Squares of differential operators for a position-dependent mass

(a) On the line, with p = −i d/dx, let H = px²p + p² + x⁴. Enclose E₀, the infimum of ⟨H⟩.
(b) As in (a), with H = px²p + p² + 2x⁴.
(c) As in (a), with H = px²p + p² + 6x⁴.

Bounds are rounded outwards (lower ones down, upper ones up). Gaps and percentages come from the rounded numbers as printed.

(a) H is real, so take ψ real. Products are reduced by parts: ∫fψψ′ = −½∫f′ψ².

The squares
  ‖x²ψ − (1/2)ψ‖² = ⟨x⁴ − x² + 1/4⟩
  ‖xψ′‖² = ⟨px²p⟩
  ‖ψ′ + xψ‖² = ⟨p² + x² − 1⟩
add up to ⟨H − 3/4⟩, so E₀ ≥ 3/4 = 0.75.

Mixing xψ′ into the squares does better:
  ‖x²ψ + xψ′ + (1/5)ψ‖² = ⟨px²p + x⁴ − (13/5)x² − 4/25⟩
  ‖ψ′ + (8/5)xψ‖² = ⟨p² + (64/25)x² − 8/5⟩
  (1/25)‖xψ‖² = ⟨(1/25)x²⟩
These add up to ⟨H − 44/25⟩, so E₀ ≥ 44/25 = 1.76.

The state e^(−3x²/4) has ⟨px²p⟩ = 3/4, ⟨p²⟩ = 3/4 and ⟨x⁴⟩ = 1/3, so E₀ ≤ 3/4 + 3/4 + 1/3 = 11/6 < 1.834.

So 1.760 ≤ E₀ ≤ 1.834, a gap of 5.6% of the height above the least value of H's Weyl symbol (1.32). Numerically (uncertified) E₀ ≈ 1.8159. On the same scale the lower bounds 0.750 and 1.760 miss it by 81% and 4.2%, and the upper by 1.4%.

(b) The squares
  2‖x²ψ − (1/2)ψ‖² = ⟨2x⁴ − 2x² + 1/2⟩
  ‖xψ′‖² = ⟨px²p⟩
  ‖ψ′ + (7/5)xψ‖² = ⟨p² + (49/25)x² − 7/5⟩
  (1/25)‖xψ‖² = ⟨(1/25)x²⟩
add up to ⟨H − 9/10⟩, so E₀ ≥ 9/10 = 0.9.

Mixing xψ′ into the squares does better:
  2‖x²ψ + (7/10)xψ′ + (1/20)ψ‖² = ⟨(49/50)px²p + 2x⁴ − 4x² − 13/200⟩
  (1/50)‖xψ′ + (3/2)ψ‖² = ⟨(1/50)px²p + 3/200⟩
  ‖ψ′ + 2xψ‖² = ⟨p² + 4x² − 2⟩
These add up to ⟨H − 41/20⟩, so E₀ ≥ 41/20 = 2.05.

The state e^(−x²) has ⟨px²p⟩ = 3/4, ⟨p²⟩ = 1 and ⟨x⁴⟩ = 3/16, so E₀ ≤ 3/4 + 1 + 3/8 = 17/8 = 2.125.

So 2.050 ≤ E₀ ≤ 2.125, a gap of 4.7% of the height above the least value of H's Weyl symbol (1.61). Numerically (uncertified) E₀ ≈ 2.1051. On the same scale the lower bounds 0.900 and 2.050 miss it by 75% and 3.4%, and the upper by 1.2%.

(c) The squares
  6‖x²ψ − (1/3)ψ‖² = ⟨6x⁴ − 4x² + 2/3⟩
  ‖xψ′‖² = ⟨px²p⟩
  ‖ψ′ + 2xψ‖² = ⟨p² + 4x² − 2⟩
add up to ⟨H − 4/3⟩, so E₀ ≥ 4/3 > 1.333.

Mixing xψ′ into the squares does better:
  6‖x²ψ + (2/5)xψ′ + (1/40)ψ‖² = ⟨(24/25)px²p + 6x⁴ − (69/10)x² − 9/160⟩
  (1/25)‖xψ′‖² = ⟨(1/25)px²p⟩
  ‖ψ′ + (13/5)xψ‖² = ⟨p² + (169/25)x² − 13/5⟩
  (7/50)‖xψ‖² = ⟨(7/50)x²⟩
These add up to ⟨H − 85/32⟩, so E₀ ≥ 85/32 > 2.656.

The state e^(−5x²/4) has ⟨px²p⟩ = 3/4, ⟨p²⟩ = 5/4 and ⟨x⁴⟩ = 3/25, so E₀ ≤ 3/4 + 5/4 + 18/25 = 68/25 = 2.72.

So 2.656 ≤ E₀ ≤ 2.720, a gap of 2.9% of the height above the least value of H's Weyl symbol (2.21). Numerically (uncertified) E₀ ≈ 2.7149. On the same scale the lower bounds 1.333 and 2.656 miss it by 63% and 2.7%, and the upper by 0.23%.